Free energy of the spin-½ XY ferromagnet on the stacked square–octagon lattice at T = 4

The infinite stacked square–octagon lattice has sites A, B, C and D in each cell (x,y,z). The bonds are A–A(0,0,1), A–B, A–C, A–D(0,−1,0), B–B(0,0,1), B–C(−1,0,0), B–D, C–C(0,0,1), C–D, D–D(0,0,1) and their translates, where a bare letter means cell 0. Each site has Pauli matrices X, Y, Z, and H is the sum of −XᵢXⱼ − YᵢYⱼ over bonds. Bound f = −T ln tr e^(−H/T) per site.

Bounds are rounded outwards (lower ones down, upper ones up). Gaps and their scale Δ come from the printed numbers, and Δ is rounded up.

Cover the lattice with copies of a tile of N sites. The product of their Gibbs states gives Nf ≤ −T ln tr e^(−H_tile/T) + ⟨cut bonds⟩ (Gibbs–Bogoliubov).

The tile 1 = A, 2 = B, 3 = C, 4 = D has these levels, with Sᶻ = ΣZᵢ/2.
Sᶻ = 0: on ↑↑↓↓, ↑↓↑↓, ↑↓↓↑, ↓↑↑↓, ↓↑↓↑, ↓↓↑↑, [0, 0, −2, −2, 0, 0; 0, 0, −2, −2, 0, 0; −2, −2, 0, 0, −2, −2; −2, −2, 0, 0, −2, −2; 0, 0, −2, −2, 0, 0; 0, 0, −2, −2, 0, 0] gives −4√2, 0 (×4), 4√2
Sᶻ = ±1: on ↑↑↑↓, ↑↑↓↑, ↑↓↑↑, ↓↑↑↑, [0, −2, −2, 0; −2, 0, 0, −2; −2, 0, 0, −2; 0, −2, −2, 0] gives −4, 0 (×2), 4
Sᶻ = ±2: 0
The trace is e^(1.414) + 2e^(1) + 10 + 2e^(−1) + e^(−1.41) ≈ 20.53, and the cut bonds average zero, so f ≤ −3.0218.

These are the bounds from the most compact tiles found, with times that leave out that search.
N | bonds kept | f ≤ | time
4 | 4 of 10 | −3.0218 | <0.01 s
8 | 12 of 20 | −3.1509 | 0.03 s
12 | 20 of 30 | −3.1927 | 2 s

Now order the sites by z, then y, then x, then letter. Give each a shield, a few earlier sites, and let h be its bonds to earlier sites. By strong subadditivity, f is at least the mean over sites of ⟨h⟩ − T[S(site and shield) − S(shield)]. Each term alone is at least −T ln λmax(R), where R is e^(−h/T) traced over the site.
A has the earlier neighbours D(0,−1,0), A(0,0,−1), and R has eigenvalues 2.000, 2.261 (×2), 2.521. Its shield then grows by C(−1,0,0), C(0,0,−1), B(0,0,−1).
B has the earlier neighbours A, C(−1,0,0), B(0,0,−1), and R has eigenvalues 2.128 (×4), 2.399 (×2), 2.942 (×2). Its shield then grows by D(0,0,−1), A(0,1,−1).
C has the earlier neighbours A, C(0,0,−1), and R has eigenvalues 2.000, 2.261 (×2), 2.521. Its shield then grows by B, B(1,0,−1), D(0,0,−1).
D has the earlier neighbours C, B, D(0,0,−1), and R has eigenvalues 2.128 (×4), 2.399 (×2), 2.942 (×2). Its shield then grows by A(0,1,−1), C(0,1,−1).
So −ln(2.521 × 2.942 × 2.521 × 2.942) gives f ≥ −4.01. The Markov entropy decomposition instead minimizes that mean over density matrices that agree wherever their images under H's symmetries overlap, with shields grown to k sites. Its gap to the best tiling's f ≤ −3.1927 is given relative to Δ = 0.704, the most that the best lower bound lets f lie below −T ln 2.
k | unknown averages | f ≥ | gap/Δ | time
2 | 33 | −3.7684 | 82% | 0.5 s
3 | 61 | −3.6627 | 67% | 0.6 s
4 | 187 | −3.5230 | 47% | 2 s
5 | 844 | −3.4759 | 40% | 8 s

These are some uncertified averages in the density matrices that attain those bounds, with a dash where none of them holds the sites.
average | k = 2 | k = 3 | k = 5
⟨XX⟩ on A, A(0,0,1) | 0.371 | 0.362 | 0.304
⟨XX⟩ on A, B | 0.373 | 0.343 | 0.310
⟨XX⟩ on A, D(0,−1,0) | 0.371 | 0.350 | 0.313
⟨XX⟩ on A, C(−1,0,0) | 0.566 | 0.324 | 0.258
⟨XX⟩ on D(0,−1,0), A(0,0,−1) | 0.574 | 0.514 | 0.216
⟨XX⟩ on D(0,−1,0), C(−1,0,0) | – | 0.557 | 0.474
⟨XX⟩ on A(0,0,−1), C(−1,0,0) | – | 0.541 | 0.263
⟨XX⟩ on A, B(0,0,−1) | 0.569 | 0.474 | 0.223
⟨XX⟩ on C, B | 0.564 | 0.267 | 0.237

With translations as the only lattice symmetry, k = 4 gives −3.5749. For comparison, the high-temperature series −T ln 2 − (5/2)T⁻¹ + (1/4)T⁻³ is no bound. It is set beside the bounds on f here.
T | k = 4 ≥ | tiles ≤ | series
16 | −11.250 | −11.194 | −11.247
8 | −5.881 | −5.753 | −5.857
4 | −3.523 | −3.192 | −3.394
2 | −2.909 | −2.215 | −2.605
1 | −2.917 | −2.002 | −2.943